The monomer–dimer gas on a two-dimensional net with coordination 3 and 4

The infinite net has sites A, B, C and D in each cell (r₁,r₂). The bonds are A–B, A–D, A–D(0,−1), B–C, B–C(−1,0), B–C(−1,−1), C–D and their translates, where a bare letter means cell 0. Dimers cover bonds, no two sharing a site, with activity z = 1/4. Bound the pressure p = lim (ln Z)/N per site.

Bounds are rounded outwards (lower ones down, upper ones up). Gaps and percentages come from the printed numbers.

By Heilmann–Lieb the matching polynomial's roots are real, with squares x ≤ 4(4 − 1) = 12. So p is the mean of g(x) = ½ ln(1 + (1/4)x), whose derivatives alternate in sign. By Godsil, ⟨xᵏ⟩ counts closed walks of length 2k on the tree of self-avoiding paths.

From A or D, the paths of 1, 2, … steps number 3, 7, 19, 50, 130, and the closed walks of 2, 4, … steps 3, 3² + 3 + 2×2 = 16, 3³ + 2×3×7 + 3² + 2×2² + 19 = 105, then 775 and 6174.
From B or C, the paths of 1, 2, … steps number 4, 11, 28, 68, 168, and the closed walks of 2, 4, … steps 4, 4² + 2 + 3×3 = 27, 4³ + 2×4×11 + 2² + 3×3² + 28 = 211, then 1768 and 15443.
With one ring of 4 bonds per cell, the mean first departs from that on the tree of all non-reversing paths at k = 4: 2547/2 − 8×1/4 = 2543/2.

For k = 0, 1, …, the moments mₖ = ⟨xᵏ⟩ begin 1, 7/2, 43/2, 158, 2543/2, 21617/2, 95273, 1723029/2. The means of (12 − x)xᵏ begin 17/2, 41/2, 100, 1249/2, 8899/2, 34429.

A Gauss, Radau or Lobatto rule replaces the spectrum by a few weighted nodes with the same moments up to order K, fixing none, one or both ends of x's range as nodes. The others are the roots of a polynomial that is orthogonal under the weight which vanishes at those ends. The rule integrates a Hermite interpolant of g, whose remainder has one sign, so rules with a node at 0 give lower bounds and the others upper bounds.
K = 1: Lobatto gives (17/24) g(0) + (7/24) g(12), so p ≥ 0.202.
   Gauss gives g(7/2), so p ≤ 0.315.
K = 2: Radau gives (37/86) g(0) + (49/86) g(43/7), so p ≥ 0.265.
   Radau gives (289/326) g(41/17) + (37/326) g(12) ≈ 0.209 + 0.079, so p ≤ 0.288.
K = 3: Lobatto gives (573/1600) g(0) + 0.5901 g(200/41) + (121/2336) g(12) ≈ 0 + 0.2352 + 0.0359, so p ≥ 0.2711.
   Gauss, from the roots of 37x² − 331x + 363, gives 0.652350 g(1.27975) + 0.34765 g(7.6662) ≈ 0.090541 + 0.186063, so p ≤ 0.2767.
K = 4: Radau, from the roots of 33x² − 383x + 863, gives (232/863) g(0) + 0.5010 g(3.060) + 0.23015 g(8.546) ≈ 0 + 0.1423 + 0.1315, so p ≥ 0.2738.
   Radau, from the roots of 1719x² − 13033x + 11209, gives 0.57597 g(0.98908) + 0.399097 g(6.59266) + 0.02493 g(12) ≈ 0.06363 + 0.19433 + 0.01728, so p ≤ 0.2753.
K = 5: Lobatto, from the roots of 11209x² − 115059x + 219799, gives 0.23904 g(0) + 0.46871 g(2.5377) + 0.28001 g(7.7272) + 0.012237 g(12) ≈ 0 + 0.11514 + 0.15059 + 0.00848, so p ≥ 0.27421.
   Gauss, from the roots of 1276x³ − 18201x² + 63711x − 33275, gives 0.456229 g(0.630993) + 0.380973 g(4.54993) + 0.1627977 g(9.083183) ≈ 0.033414 + 0.144699 + 0.096460, so p ≤ 0.27458.
K = 6: Radau, from the roots of 33275x³ − 559119x² + 2641919x − 3077034, gives 0.1930 g(0) + 0.389807 g(1.73759) + 0.293776 g(5.65589) + 0.123398 g(9.40950) ≈ 0 + 0.070310 + 0.129449 + 0.074635, so p ≥ 0.274394.
   Radau, from the roots of 315241x³ − 4096569x² + 12706897x − 5612058, gives 0.416703 g(0.527823) + 0.37475 g(3.9687) + 0.202706 g(8.49852) + 0.005840 g(12) ≈ 0.025825 + 0.129144 + 0.115473 + 0.004048, so p ≤ 0.274490.

Gaps are relative to the last row's midpoint, p ≈ 0.274, and K = 9 is skipped.
K | p ≥ | p ≤ | gap/p
6 | 0.274394 | 0.274490 | 0.035%
7 | 0.274416 | 0.274443 | 0.0099%
8 | 0.2744295 | 0.2744368 | 0.0027%
10 | 0.27443217 | 0.27443274 | 0.00021%
11 | 0.27443230 | 0.27443247 | 6.2×10⁻⁵%
These rules and 16 exact moments took 0.6 s. The Mayer series begins 7/16 − 43/128 + 79/192 − 2543/4096 ≈ −0.1078, with growing terms from the second on. At K = 8, knowing only x ≤ 24 gives p ≤ 0.2744395, and having no ceiling p ≤ 0.2744428, which multiply the gap by 1.4 and 1.8.

The covered share of the sites is ρ = ⟨zx/(1 + zx)⟩. Its derivatives in x alternate too, and the rules without the top node are Padé approximants. These are the first few.
ρ ≤ 7z/(2 + 7z) ≤ 0.4667
ρ ≥ 49z/(14 + 86z) ≥ 0.3450
ρ ≤ (259z + 726z²)/(74 + 662z + 726z²) ≤ 0.3866
ρ ≥ (231z + 1262z²)/(66 + 766z + 1726z²) ≥ 0.3739
ρ ≤ (8932z + 72539z² + 66550z³)/(2552 + 36402z + 127422z² + 66550z³) ≤ 0.3780
K = 11 gives 0.3770064 ≤ ρ ≤ 0.3770085. The Bethe approximation, which ignores rings, gives p ≈ 0.274373, and that lies 0.022% of p below the lower bound.